The Hartree–Fock weight in HSeSeH, from energy moments

HSeSeH is a chain H–Se–Se–H with dihedral angle τ (0° is cis), with its middle bond along z. It has Se–H = 1.48 Å, Se–Se = 2.36 Å, ∠HSeSe = 97° and τ = 90°. Ĥ is the Coulomb Hamiltonian of 14 electrons (56 more are frozen) in 10 orbitals: 15a² 15b² 16a² 16b² 17a² 17b² 18a² of Hartree–Fock (RHF) in cc-pVDZ, and the 3 virtual combinations closest to the STO-3G space. Its rounded integrals define a finite-basis problem, not the continuum one. Energies are in mEh, with totals counted from E(RHF) = −4800.795 Eh. The Fock levels are 15a −979 (90% on Se), 15b −849 (82% on Se), 16a −547 (64% on Se), 16b −514 (72% on Se), 17a −435 (100% on Se), 17b −361 (96% on Se), 18a −359 (96% on Se), 18b 140 (100% on Se), 19a 324 (51% on H) and 19b 329 (51% on H). Percentages are uncertified weights of orbitals on sets of like atoms and, below, of vectors in excitations i → a of the RHF determinant (only the largest are listed).

ψ is the lowest of 2500 ¹A states (in C₂), with energy E₀. Bound w = |⟨Φ|ψ⟩|², for the RHF determinant Φ, from its Lanczos coefficients a_k (diagonal) and b_k, which encode its energy moments, and a sharp floor under the second level. Bounds are rounded outwards. Widths are taken from the printed bounds; other table entries, intermediate steps and diagnostics use unrounded values.

As exceptions, (V/D)², the share of the variance and the share of the slack come from the printed numbers.

The second ¹A level (90% 17b → 18b), rounded down, is β = 154. A verified Cholesky factorization of Ĥ − β plus a rank-one term proves that only ψ lies below it (this step needs the whole matrix, and is not timed below). So w is Φ's whole weight below 154. These are the heaviest excitations in ψ, each with the norm V and mean energy D of its part of ĤΦ, and the first-order weight (V/D)² (all uncertified):
excitation | coupling V | energy D | (V/D)² | weight in ψ
17a² → 18b² | 77 | 652 | 0.014 | 0.011
16a 16b → 19a 19b | 99 | 1462 | 0.0046 | 0.0078
16a 17a → 18b² | 43 | 738 | 0.0034 | 0.0031
16a² → 19a² | 56 | 1245 | 0.0020 | 0.0023
16a² → 19b² | 53 | 1248 | 0.0018 | 0.0020

Their V² make up 39% of the variance, b₁² = 245.70². With a₁ = 0, Cantelli's inequality gives w ≥ 154²/(154² + 245.70²) ≈ 0.282. Next, a₂ = 1207.46, so the Ritz values are 603.73 ∓ √(603.73² + 245.70²) = −48.08 and 1255.54. As E₀ is below the first, averaging (Ĥ − 1255.54)² in Φ gives w ≤ (245.70² + 1255.54²)/1303.62² ≈ 0.964 (Gauss). For the other side, the pivots of the Lanczos matrix minus β start from d₁ = −154, with d₂ = 1207.46 − 154 + 245.70²/154 = 1445.5. Closing the chain with a* = β + b₂²/d₂ = 154 + 481.39²/1445.5 = 314.3 makes β an eigenvalue, with the levels −84.8, 154 and 1452.6 (Gauss–Radau) and the lowest eigenvector (1, −0.3452, 0.4164). No spectrum with these moments has less weight below β (Chebyshev–Markov–Stieltjes), so w ≥ 1/(1 + 0.3452² + 0.4164²) ≈ 0.773.

Repeating this for 10 steps (56 ms to find a_k and b_k), the lowest levels also enclose E₀ (Lehmann, Ritz). The last column uses the uncertified w = 0.94675:
k | a_k | b_k | d_k | a* | E₀ ≥ | E₀ ≤ | w ≥ | w ≤ | width/(1 − w)
1 | 0 | 246 | −154 | −238 | −392.0 | 0 | 0.282 | 1 | 13
2 | 1207 | 481 | 1445 | 314 | −84.9 | −48.0 | 0.773 | 0.964 | 3.6
3 | 1793 | 771 | 1478 | 556 | −60.0 | −53.1 | 0.905 | 0.953 | 0.90
4 | 2159 | 1034 | 1603 | 821 | −56.0 | −54.1 | 0.934 | 0.950 | 0.30
5 | 2395 | 1131 | 1574 | 966 | −55.05 | −54.44 | 0.9420 | 0.9478 | 0.11
6 | 2763 | 1125 | 1797 | 858 | −54.72 | −54.54 | 0.9452 | 0.9472 | 0.038
7 | 2688 | 1324 | 1830 | 1112 | −54.630 | −54.568 | 0.94621 | 0.94694 | 0.014
8 | 2520 | 1172 | 1407 | 1131 | −54.605 | −54.580 | 0.94651 | 0.94684 | 0.0062
9 | 2708 | 1265 | 1578 | 1168 | −54.5950 | −54.5856 | 0.94664 | 0.94679 | 0.0028
10 | 2901 | 1202 | 1733 | 988 | −54.5907 | −54.5874 | 0.946709 | 0.946764 | 0.0010

At k = 3, 87% of the slack is in the lower bound, whose spectrum puts 0.056 at 154. The true second level has 3.5×10⁻⁹, and the heaviest excited levels have 0.0035 at 1069 (5.5% 16a 16b → 19a 19b), 0.0043 at 1078 (6.4% 16a 16b → 19a 19b) and 0.0030 at 1085 (8.4% 16b 17a 17b → 18b 19a 19b), uncertified. Lowering β to 50 or −13 would leave w ≥ 0.808 or 0.454. Knowing E₀ = −54.59 would give Eckart's w ≥ 154/208.59 ≈ 0.738, and Gordon's w ≤ 1/(1 + (54.59/245.70)²) ≈ 0.953, and then [0.923, 0.949] at k = 2, [0.9421, 0.9473] at k = 3 and [0.9453, 0.9470] at k = 4.

Varying Se–Se, with new orbitals each time:
Se–Se | b₁ | a₂ | b₂ | β | w ≥ (Cantelli) | w at k = 2 | w later | heaviest excitation
2.10 Å | 243 | 1280 | 486 | 241 | 0.495 | [0.866, 0.968] | [0.9544, 0.9565] at k = 5 | 0.50% 16a 16b → 19a 19b
2.36 Å | 246 | 1207 | 481 | 154 | 0.282 | [0.773, 0.964] | [0.9452, 0.9472] at k = 6 | 1.1% 17a² → 18b²
2.80 Å | 250 | 1109 | 522 | 42 | 0.027 | [0.386, 0.956] | [0.9070, 0.9120] at k = 7 | 4.4% 17a² → 18b²
3.20 Å | 254 | 1045 | 564 | −25 | none | [0.040, 0.950] | [0.8471, 0.8509] at k = 10 | 10% 18a² → 18b²
3.80 Å | 261 | 974 | 611 | −88 | none | [0, 0.941] | [0.7334, 0.7363] at k = 13 | 23% 18a² → 18b²

So w falls at each step from 2.10 Å to 3.80 Å.